Two qubits with antisymmetric exchange, and two modes with bond and transverse coupling

With Pauli matrices X, Y, Z and untruncated oscillators a and b, in units of a's quantum,
H = 0.5(Z₁ + Z₂) + 0.5(X₁Z₂ − Z₁X₂) + a†a + 2b†b + 0.3(X₁Z₂ − Z₁X₂)(a + a†) + 0.5(X₁ − X₂)(b + b†).
Bound the ground energy E from below, by sums of squares and by constraints on the ground state's moments.

Bounds are rounded outwards (lower ones down, upper ones up). Gaps and percentages come from the printed numbers, unless stated otherwise.

H is real. A Ritz state with up to 8 quanta gives E ≤ −1.83524776, which is S ≈ 0.421 below the uncoupled level at −1.414. Dropping the squares A†A with A = 0.3(X₁Z₂ − Z₁X₂) + a and 2A†A with A = 0.25(X₁ − X₂) + b leaves −0.43 + 0.5(Z₁ + Z₂) + 0.25X₁X₂ + 0.5(X₁Z₂ − Z₁X₂) + 0.18Y₁Y₂, so E ≥ −1.9574, a gap of 0.29 S.

Any other squares A†A may be dropped too, if what remains acts on the qubits alone. Letting A combine a, a†, b, b† and qubit operators of the same symmetry gives −1.8479, closing 90% of that gap. Further terms in A, the best pair first, with the runners-up in brackets:
iX₁Y₂a and iX₁Y₂a†: −1.8406, 96% closed (in their place, the pair with iY₁X₂a would reach about −1.8406 and that with iX₁Y₂b −1.8406).
iY₁X₂b and iY₁X₂b†: −1.8377, 98% closed (in their place, the pair with Z₂a would reach about −1.8381 and that with iY₁X₂a −1.8381).
Z₁X₂b and Z₁X₂b†: −1.8372, 98% closed (in their place, the pair with X₂b would reach about −1.8373 and that with X₂a −1.8373).

Allowing every A that is linear in the oscillators is the same as minimizing ⟨H⟩ over moments of degree 2 with all ⟨A†A⟩ ≥ 0, and gives −1.835333. An eigenstate also has ⟨[H, O]⟩ = 0, which that optimum violates. Of the most violated cases, these four gain most, with shares from unrounded bounds:
[H, Z₁Z₂a] = −0.3i(Y₁ − Y₂) − i(Y₁a − Y₂a) − Z₁Z₂a − 0.6i(Y₁a² + Y₁a†a − Y₂a² − Y₂a†a) − i(Y₁Z₂ab + Y₁Z₂b†a − Z₁Y₂ab − Z₁Y₂b†a) has the mean −0.0029. Imposed alone, it closes 2.1% of what is left.
[H, Z₁a] = 0.3X₂ − 0.3iY₁Z₂ − Z₁a − iY₁Z₂a − i(Y₁ab + Y₁b†a) − 0.6i(Y₁Z₂a² + Y₁Z₂a†a) has the mean 0.0017. Imposed alone, it closes 1.7% of what is left.
[H, Z₂a] = −0.3X₁ + 0.3iZ₁Y₂ − Z₂a + iZ₁Y₂a + i(Y₂ab + Y₂b†a) + 0.6i(Z₁Y₂a² + Z₁Y₂a†a) has the mean 0.0017. Imposed alone, it closes 1.7% of what is left.
[H, X₁X₂a] = −0.3i(Y₁ − Y₂) − i(Y₁a − Y₂a) − X₁X₂a + i(X₁Y₂a + Y₁X₂a) − 0.6i(Y₁a² + Y₁a†a − Y₂a² − Y₂a†a) has the mean −0.0024. Imposed alone, it closes 1.4% of what is left.
A ground state has ⟨O†[H, O]⟩ ≥ 0 as well, since O cannot lower its energy. The cases that limit the fourth moments are
O = a²: ⟨0.6(X₁Z₂a†²a − Z₁X₂a†²a) + 2a†²a²⟩ ≤ 0.
O = ab: ⟨0.5(X₁a†b†a − X₂a†b†a) + 0.3(X₁Z₂a†b†b − Z₁X₂a†b†b) + 3a†b†ab⟩ ≤ 0.
O = b²: ⟨X₁b†²b − X₂b†²b + 4b†²b²⟩ ≤ 0.

In the table O runs over the products whose commutator fits the degree, and ⟨Oᵢ†[H, Oⱼ]⟩ is a positive matrix. A row keeps the bound from a subset of its constraints if that came out higher.
constraints | moments | lower bound | gap/S | time
degree 2: squares | 125 | −1.835333 | 2.0e-4 | 20 ms
and [H, O] | 125 | −1.835315 | 1.6e-4 | 20 ms
and O†[H, O] | 125 | −1.835315 | 1.6e-4 | 50 ms
degree 4: squares alone | 571 | −1.835333 | 2.0e-4 | 0.5 s
and O†[H, O] for O = a², ab, b² | 571 | −1.8352525 | 1.1e-5 | 0.4 s
and [H, O] | 571 | −1.8352509 | 7.5e-6 | 0.6 s
and O†[H, O] | 571 | −1.83524788* | 2.9e-7 | 2 s
*Proved, but the solver was too inaccurate to tell whether these constraints give more.
Squares of degree 4 alone gain nothing, as their quartic terms cannot cancel. The solver's residuals are bounded with the ground state's ‖aᵏψ‖ ≤ 0.6ᵏ and ‖bᵏψ‖ ≤ 0.5ᵏ, which follow from taking those powers for O. Maximizing ⟨H⟩ under the last row's constraints gives E ≤ −1.8352476 with no trial state.

With ⟨H⟩ held below the Ritz bound, the sixth row encloses these moments of the equal mixture of ground states:
moment | first row's optimum (uncertified) | proved
⟨Z₁⟩ | −0.566 | [−0.5664, −0.5663]
⟨Z₂⟩ | −0.566 | [−0.5664, −0.5663]
⟨X₁Z₂⟩ | −0.781 | [−0.7811, −0.7810]
⟨Z₁X₂⟩ | 0.781 | [0.7810, 0.7811]
⟨X₁b⟩ | −0.200 | [−0.1996, −0.1995]
⟨X₂b⟩ | 0.200 | [0.1995, 0.1996]
⟨X₁Z₂a⟩ | −0.402 | [−0.4020, −0.4019]
⟨Z₁X₂a⟩ | 0.402 | [0.4019, 0.4020]
⟨a²⟩ | 0.241 | [0.2411, 0.2412]